Flux 0 or π in the Hubbard model on a chain with four-rings and five sites per cell

Spin-½ electrons move on an infinite one-dimensional lattice with sites A, B, C, D and E in each cell. Each cell's bonds, with the far end's cell offset in brackets, are of two types:
  α: A–D, A–E, B–D, B–E
  β: C–E, C–D(1)
Coordination numbers are 2 for A, B and C, and 3 for D and E.

  H = −Σ_bonds t T_ij + Σ_sites U d_i,

with T_ij = Σ_σ (c†_iσ c_jσ + h.c.), n_i = n_i↑ + n_i↓ and d_i = n_i↑ n_i↓. Here t = 1 and U = 1. In a second model t has the opposite sign on A–D, in every cell. Which has the lower ground-state energy per site e, at n = 1/5, 2/5, 4/5, 1 and 6/5 electrons per site?

Bounds are rounded outwards (lower ones down, upper ones up), and a tiny safety margin can shift even round values. Gaps come from the printed numbers.

Only the product of signs around a ring matters. The mean diagonal element of the k-th power of the matrix −t_ij sums closed walks of k steps. For k = 2 to 6 it is 2.4, 0, 11.2, 0 and 57.6 in the first model, and 2.4, 0, 8, 0 and 28.8 in the second, so rings of four sites tell them apart.

Lower bounds come from Anderson's argument. In a symmetry-averaged state equivalent terms have equal means, so one cell of H − μ Σ n_i has the same mean as any cluster operator h with the same total coefficient for each type of term. That mean is at least the lowest level of h over all particle numbers. The equivalent sites are A ~ B and D ~ E. In the second model the symmetries may change signs of c, so within a type a hopping on a reversed bond counts with a minus sign. The coefficients are optimized on the sites A0 B0 C0 E0, and then on C0 E0 A1 B1 C1 D1 E1, there with T_ij and S_i·S_j allowed on further pairs (S_i the spin at i), in 1 s a point. Sites are named by position, so B1 is site B of cell 1. Upper bounds are from matrix-product states of bond dimension up to 56. The gap between the two is given relative to the energy that the upper bound gains over uncorrelated sites, filled at random so as to minimize just the on-site terms.

For the first model at n = 4/5, with sites numbered from 1 as listed, the coefficients on four sites, at μ = 0.18, round to
  h = −4(T_14 + T_24)/2 − 2 T_34 + 2(d_1 + d_2)/2 + d_3 + 2 d_4 − 0.36(n_1 + n_2)/2 − 0.18 n_3 − 0.36 n_4.
With 0, 1, 2, … electrons the lowest levels are about 0.00, −3.74, −6.944, −6.965, −6.960, −6.31, −5.64, −1.52, 3.20. The proved minimum gives e ≥ [−6.9650 + 0.18 × 4]/5 = −1.2490.

The table's other lower bounds, including all those on 7 sites, come from separate certificates that are not shown. Unless stated otherwise, what follows uses the better lower bound in each row.
n | model | lower bound, 4 sites | lower bound, 7 sites | upper bound | uncorrelated sites | gap
1/5 | first | −0.4900 | −0.4831 | −0.4709 | 0 | 2.6%
1/5 | second | −0.4900 | −0.4001 | −0.3999 | 0 | 0.050%
2/5 | first | −0.9468 | −0.8815 | −0.8670 | 0 | 1.7%
2/5 | second | −0.9468 | −0.7659 | −0.7648 | 0 | 0.14%
4/5 | first | −1.2490 | −1.1269 | −1.0751 | 0 | 4.8%
4/5 | second | −1.2490 | −1.2123 | −1.2107 | 0 | 0.13%
1 | first | −1.2108 | −1.0777 | −1.0244 | 0 | 5.2%
1 | second | −1.2108 | −1.1635 | −1.1487 | 0 | 1.3%
6/5 | first | −1.0490 | −0.9270 | −0.8748 | 0.2000 | 4.9%
6/5 | second | −1.0490 | −1.0123 | −1.0107 | 0.2000 | 0.13%

The second energy minus the first lies, at
  n = 1/5: between −0.4001 + 0.4709 = 0.0708 and −0.3999 + 0.4831 = 0.0832, so the first model is lower.
  n = 2/5: between −0.7659 + 0.8670 = 0.1011 and −0.7648 + 0.8815 = 0.1167, so the first model is lower.
  n = 4/5: between −1.2123 + 1.0751 = −0.1372 and −1.2107 + 1.1269 = −0.0838, so the second model is lower.
  n = 1: between −1.1635 + 1.0244 = −0.1391 and −1.1487 + 1.0777 = −0.071, so the second model is lower.
  n = 6/5: between −1.0123 + 0.8748 = −0.1375 and −1.0107 + 0.9270 = −0.0837, so the second model is lower.
The 4-site bound has no ring in it, so it cannot tell the models apart. By continuity the two energies cross between n = 2/5 and 4/5.